Density-matrix conditions for a 12-site piece of the square lattice in the attractive Hubbard model

The sites, with one orbital each, lie on a square grid:

 1   2
 3   4   5   6
         7   8   9  10
                11  12

The 14 nearest-neighbour bonds are 1–2, 3–4–5–6, 7–8–9–10, 11–12, 1–3, 2–4, 5–7, 6–8, 9–11 and 10–12. The Hamiltonian is H = −t Σ hᵢⱼ + Σ εᵢnᵢ + U Σ nᵢ↑nᵢ↓, where hᵢⱼ = Σσ (c†ᵢσ cⱼσ + h.c.) hops along a bond. Here t = 1 and U = −6, so energies are in units of t. The site energy εᵢ is −2 on sites 2, 3, 10 and 11, and 0 elsewhere.

We bound E₀, the lowest energy of this finite lattice model with 10 electrons and any spin, by minimizing ⟨H⟩ under conditions that every two-electron density matrix obeys. The dual solutions are verified in interval arithmetic.

Bounds are rounded outwards (lower ones down, upper ones up, after a tiny safety margin that can shift even round values). Gaps, gains and their percentages come from the printed numbers.

The one-electron levels are −3.310, −3.281, −2.114, −2 (twice), −0.772, 0 (twice), 0.512, 1.114, 1.541 and 2.310, so 10 free electrons close a shell below a gap of 1.228. The best determinant found gives E₀ ≤ −48.9298 and a Lanczos vector of spin 0 over 627,264 determinants gives E₀ ≤ −49.4771, a correlation energy of 0.5473.

Averaged over spin rotations and the 16 permutations of the sites that preserve H, the one- and two-electron density matrices have 1126 distinct entries, which fix ⟨H⟩ and are tied by ⟨Σnᵢ⟩ = 10 and ⟨c†c(Σnᵢ − 10)⟩ = 0. Condition D asks for ⟨A†A⟩ ≥ 0 for every combination A of products cc, which gives blocks of 78 singlet and 66 triplet pairs. Alone, it lets all 45 electron pairs take the ground state of two electrons with the one-body terms divided by 9. That energy is at least −6.4526 for a singlet and −0.7324 for a triplet, so E₀ ≥ 45×(−6.4526) = −290.3670. This puts 2.51 electrons in one orbital.

Q does the same for c†c†, and G for c†c less a constant, with 144 charge and 144 spin operators. T1 and T2 ask for ⟨A†A + AA†⟩ ≥ 0 with A made of ccc or of c†cc, in which three-electron terms cancel. Here their terms lie on at most two sites or on one of the 20 connected triples. Symmetry splits the blocks further.

conditions | largest block | seconds | E₀ ≥ | gap/correlation energy
DQ | 28 | 1.5 | −278.719 | 41886%
DG | 44 | 3.5 | −49.5305 | 9.8%
DQG | 44 | 4.1 | −49.5014 | 4.4%
DQG + T1 | 49 | 4.5 | −49.4978 | 3.8%
DQG + T2 terms within a bond | 44 | 4.2 | −49.5010 | 4.4%
DQG + T2 terms on any two sites | 122 | 7.3 | −49.4860 | 1.6%
DQG + T1 + T2 | 152 | 11 | −49.4798 | 0.49%

The optima found violate the missing conditions by these lowest eigenvalues, for A with a unit vector of coefficients over distinct products of spin orbitals.

optimum | Q (singlet, triplet) | G (charge, spin) | T1 (spin ½, 3/2) | T2 (spin ½, 3/2)
D | −1.5, −1.5 | −10, −10 | −2.7, −1.5 | −10, −10
DQ | imposed | −4.0, −4.0 | −0.50, −0.37 | −4.0, −4.0
DG | −0.0084, −0.0020 | imposed | −0.0065, ≥ 0 | −0.015, −0.0096
DQG | imposed | imposed | −0.0026, ≈ 0 | −0.0046, −0.0023
DQG + T1 | imposed | imposed | imposed | −0.0037, −0.0015

A most violated T2 operator at the DQG optimum has 27%, 46% and 27% of its weight on one, two and three sites. Of the 0.0216 that T1 and T2 gain together, T1 alone brings 17% and T2 within bonds 2%. Taking one block out of DQG lowers its unrounded bound by 228.936 for G's spin block, 0.019 for Q's singlets, 0.012 for D's singlets and 0.004 for G's charge block, and by under 0.001 for D's triplets or Q's triplets. Some of the uncertified optimal moments compare with the symmetry-averaged trial state's as follows.

moment | DQ | DQG | all five | trial state
⟨n₁⟩ | 0.602 | 0.073 | 0.068 | 0.067
⟨n₂⟩ | 0.990 | 1.927 | 1.932 | 1.932
⟨n₄⟩ | 0.669 | 0.111 | 0.102 | 0.101
⟨n₅⟩ | 0.890 | 0.585 | 0.584 | 0.584
⟨n₆⟩ | 0.859 | 0.376 | 0.382 | 0.383
⟨n₁↑n₁↓⟩ | 2.704 | 0.008 | 0.006 | 0.005
⟨n₂↑n₂↓⟩ | 4.449 | 0.935 | 0.937 | 0.938
⟨n₄↑n₄↓⟩ | 2.999 | 0.019 | 0.014 | 0.014
⟨n₅↑n₅↓⟩ | 3.993 | 0.238 | 0.238 | 0.238
⟨n₆↑n₆↓⟩ | 3.858 | 0.141 | 0.144 | 0.144
⟨h₁₂⟩ | 0.087 | 0.489 | 0.483 | 0.482
⟨h₂₄⟩ | 0.084 | 0.487 | 0.482 | 0.481
⟨h₄₅⟩ | 0.109 | 0.259 | 0.247 | 0.244
⟨h₅₆⟩ | 0.118 | 0.586 | 0.590 | 0.591
⟨S₁·S₂⟩ | −0.004 | −0.020 | −0.020 | −0.020
⟨S₂·S₄⟩ | −0.004 | −0.020 | −0.020 | −0.020
⟨S₄·S₅⟩ | −0.007 | −0.011 | −0.010 | −0.010
⟨S₅·S₆⟩ | −0.007 | −0.029 | −0.030 | −0.030
natural occupation 4 | 1.000 | 1.992 | 1.994 | 1.994
natural occupation 5 | 1.000 | 1.340 | 1.344 | 1.344
natural occupation 6 | 0.903 | 0.355 | 0.352 | 0.352
natural occupation 7 | 0.858 | 0.181 | 0.185 | 0.185

As the electron number N varies, the first three rungs give these lower bounds.

N | best determinant | trial spin | E₀ ≤ | DQ | DG | DQG | last gap/correlation energy
6 | −31.487 | 0 | −31.598 | −98.709 | −31.649 | −31.615 | 15%
7 | −34.263 | 1/2 | −34.506 | −134.743 | −36.836 | −36.656 | 885%
8 | −41.9387 | 0 | −41.9922 | −176.762 | −42.0022 | −41.9945 | 4.3%
9 | −44.164 | 1/2 | −44.238 | −224.760 | −45.620 | −45.412 | 1586%
10 | −48.9298 | 0 | −49.4771 | −278.719 | −49.5305 | −49.5014 | 4.4%
11 | −50.602 | 1/2 | −51.239 | −338.596 | −52.992 | −52.920 | 264%
12 | −55.793 | 0 | −56.176 | −404.001 | −56.386 | −56.314 | 36%